4-state Potts model on the breathing pyrochlore lattice, with J₁, J₂ and J₃

The infinite breathing pyrochlore lattice has sites (0,0,0), (2,2,0), (2,0,2), (0,2,2), repeated with periods (5,5,0), (5,0,5) and (0,5,5), with metric R² = x² + y² + z². Each site has one of 4 colours s, and H = Σ J δ(sᵢ, sⱼ), counting each pair once, with couplings labelled by symmetry class.

class | R² | example | pairs per site
1 | 8 | (0,0,0) to (2,2,0) | 3/2
2 | 18 | (−3,−3,0) to (0,0,0) | 3/2
3 | 38 | (0,0,0) to (5,−3,2) | 6

Bound the ground-state energy per site, E₀, for (J₁, J₂, J₃) = (5, −3, −1), (2, 1, −2) and (4, −2, −1).

With spatial averages P = ⟨δ(sᵢ, sⱼ)⟩, the energy per site is E = (3/2)J₁P₁ + (3/2)J₂P₂ + 6J₃P₃. An inequality that holds in every state of a small cluster can be averaged over all the cluster's symmetry images. That makes it a linear constraint on these moments in any configuration, periodic or not. Below, a, b, c, … are the values on a cluster's sites, in order, and brackets give the classes of their pairs. Each step adds a constraint that the last optimum violates, and minimizes E again. The steps were picked from a wider search, with the final certificate known.

For (5, −3, −1), E = (15/2)P₁ − (9/2)P₂ − 6P₃. Term by term, E ≥ −21/2 at the moments (P₁, P₂, P₃) = (0, 1, 1).
On the triangle a (−3,−3,0), b (0,0,0), c (2,0,2) [bc in class 1; ab in 2; ac in 3], weights −1, 1, 1 give ⟨Σ N²⟩ = 3 + 2P₁ − 2P₂ − 2P₃ ≥ 1, or L₁ = 1 + P₁ − P₂ − P₃ ≥ 0. Here N is the total weight of the sites of one colour, and 4 integers with a given sum have the least Σ N² when as equal as possible. It was −1 at the last optimum; now linear programming gives E ≥ −6 at (0, 0, 1).
On the triangle a (0,0,0), b (2,2,0), c (5,−3,2) [ab in 1; ac, bc in 3], weights 1, 1, −1 give ⟨Σ N²⟩ = 3 + 2P₁ − 4P₃ ≥ 1, or L₂ = 1 + P₁ − 2P₃ ≥ 0. It was −1; now E ≥ −21/4 at (0, 1/2, 1/2).
On the tetrahedron a (−3,−3,0), b (0,0,0), c (2,0,2), d (0,2,2) [bc, bd, cd in 1; ab in 2; ac, ad in 3], weights −1, 1, 1, 1 give ⟨Σ N²⟩ = 4 + 6P₁ − 2P₂ − 4P₃ ≥ 1+1, or L₃ = 1 + 3P₁ − P₂ − 2P₃ ≥ 0. It was −1/2; now E ≥ −9/2 at (0, 1, 0).
The certificate is E + 9/2 = 3L₁ + (3/2)L₃, in which no term is negative. From above, a search of periodic cells suggests colour 1 at (0,−3,−3), (−3,0,−3), (−3,−3,0), (0,0,0); colour 2 at (5,−3,2), (2,0,2), (2,−3,5), (5,0,5); colour 3 at (5,2,−3), (2,5,−3), (2,2,0), (5,5,0); otherwise colour 4, with periods (10,0,0), (0,10,0), (0,0,10) (16-site cell). Per cell 0 of 24, 24 of 24 and 0 of 96 pairs are alike, which matches the optimum, so E₀ = −9/2.
Relative to the ordering energy (a uniformly random configuration’s energy minus this one’s), −3/4 + 9/2 = 15/4, the gap went 160%, 40%, 20%, 0, and dropping one constraint reopens it to 20% (L₁) or 20% (L₃). The simpler choice of colour 1 everywhere has moments (1, 1, 1), so the certificate's nonzero term is L₃ = 1, and it lies (3/2)·1 = 3/2 above the lower bound.

For (2, 1, −2), E = 3P₁ + (3/2)P₂ − 12P₃. With L₁ to L₃, E ≥ −9 at (1, 0, 1).
On the sites of L₁, weights 1, 1, −1 give ⟨Σ N²⟩ = 3 − 2P₁ + 2P₂ − 2P₃ ≥ 1, or L₄ = 1 − P₁ + P₂ − P₃ ≥ 0. It was −1; now E ≥ −15/2 at (1, 1, 1).
The certificate is E + 15/2 = (9/2)L₂ + (3/2)L₄ + (3/2)(1 − P₃). Take colour 1 everywhere. Per cell 6 of 6, 6 of 6 and 24 of 24 pairs are alike, which matches the optimum, so E₀ = −15/2.
Relative to the ordering energy, −15/8 + 15/2 = 45/8, the gap went 27%, 0, and dropping one constraint reopens it to 40% (L₂) or 27% (L₄). For general couplings the multipliers are (3J₁ + 3J₂)/2 on L₂, 3J₂/2 on L₄ and (−6J₁ − 9J₂ − 12J₃)/2 on (1 − P₃). Varying J₂ alone, the proof holds for 0 ≤ J₂ ≤ 4/3.

For (4, −2, −1), E = 6P₁ − 3P₂ − 6P₃. With L₁ to L₄, E ≥ −4 at (1/3, 2/3, 2/3).
On a (0,−3,−3), b (7,−3,0), c (0,0,0), d (2,2,0), e (5,−3,2), f (2,0,2) [be, cd, cf, df in 1; ac, ef in 2; ad, af, bf, ce, de in 3; ae, bd in a further class 4, with R² = 50; ab, bc in a further class 5, with R² = 58], weights −1, −1, 1, 1, −1, 2 give ⟨Σ N²⟩ = 9 + 12P₁ − 6P₂ − 14P₃ ≥ 1, or L₅ = 4 + 6P₁ − 3P₂ − 7P₃ ≥ 0. It was −2/3; now E ≥ −18/5 at (1/5, 4/5, 2/5).
On a (5,0,−5), b (7,0,−3), c (5,2,−3), d (5,−5,0), e (7,−3,0), f (0,0,0), g (2,2,0), k (5,−3,2), l (2,0,2), with [ab] for δ(a, b), add these lines, whose means follow the arrows:
  10([bc] + [ek] + [gl]) + 9([ab] + [ac] + [de] + [dk] + [fg] + [fl]) → 84P₁
  −12([be] + [cg] + [kl]) → −36P₂
  −6([bg] + [bk] + [ce] + [cl] + [el] + [gk]) − 7([ae] + [ag] + [bd] + [cf] + [dl] + [fk]) → −78P₃
  2([bl] + [ck] + [eg]) − 2([ad] + [af] + [df]) → 0, in class 4
Over 4⁹ states the least sum is −42, so L₆ = 7 + 14P₁ − 6P₂ − 13P₃ ≥ 0. It was −1/5; now E ≥ −39/11 at (3/11, 9/11, 5/11).
The certificate is E + 39/11 = (6/11)L₁ + (3/11)L₅ + (3/11)L₆. Take colour 1 at (−3,0,−3), (5,2,−3), (−3,−3,0), (0,0,0), (5,5,0), (5,−3,2), (−8,0,2), (0,2,2), (−3,5,2), (2,−3,5), (5,0,5), (−3,2,5); colour 2 at (−8,0,−8), (0,2,−8), (0,−3,−3), (−13,0,−3), (−8,5,−3), (0,7,−3), (−10,0,0), (2,2,0), (−3,7,0), (0,10,0), (2,12,0), (0,5,5); colour 3 at (7,0,−3), (2,−8,0), (7,−3,0), (10,0,0), (0,−8,2), (2,0,2), (0,−13,7), (0,−3,7), (−3,0,7), (2,−8,10), (0,0,10), (10,0,10); otherwise colour 4, with periods (10,5,−5), (5,10,5), (15,−10,15) (48-site cell). Per cell 12 of 72, 48 of 72 and 116 of 288 pairs are alike, and the moments are (1/6, 2/3, 29/72), so −39/11 ≤ E₀ ≤ −41/12. The gap, (6/11)·(7/72) + (3/11)·(13/72) + (3/11)·(7/72) = 17/132, comes from L₁ = 7/72, L₅ = 13/72 and L₆ = 7/72. The search did not close it.
Relative to the ordering energy, −3/4 + 41/12 = 8/3, the gap went 22%, 6.9%, 4.8%, and dropping one constraint widens it to 6.9% (L₁), 9.4% (L₅) or 6.9% (L₆). The simpler choice of colour 1 at (−3,0,−3), (−3,−3,0), (0,0,0), (−8,2,0), (−5,5,0), (−8,0,2), (0,2,2), (−3,5,2), (5,7,2), (2,−3,5), (−5,0,5), (−3,2,5), (0,5,5), (2,7,5), (5,2,7), (2,5,7); otherwise colour 2, with periods (10,10,0), (10,0,10), (0,10,10) (32-site cell) has moments (3/8, 7/8, 1/2), so the certificate's nonzero terms are L₅ = 1/8 and L₆ = 1/2, and it lies (3/11)·(1/8) + (3/11)·(1/2) = 15/88 above the lower bound.

The searches whose results were kept took 2 s.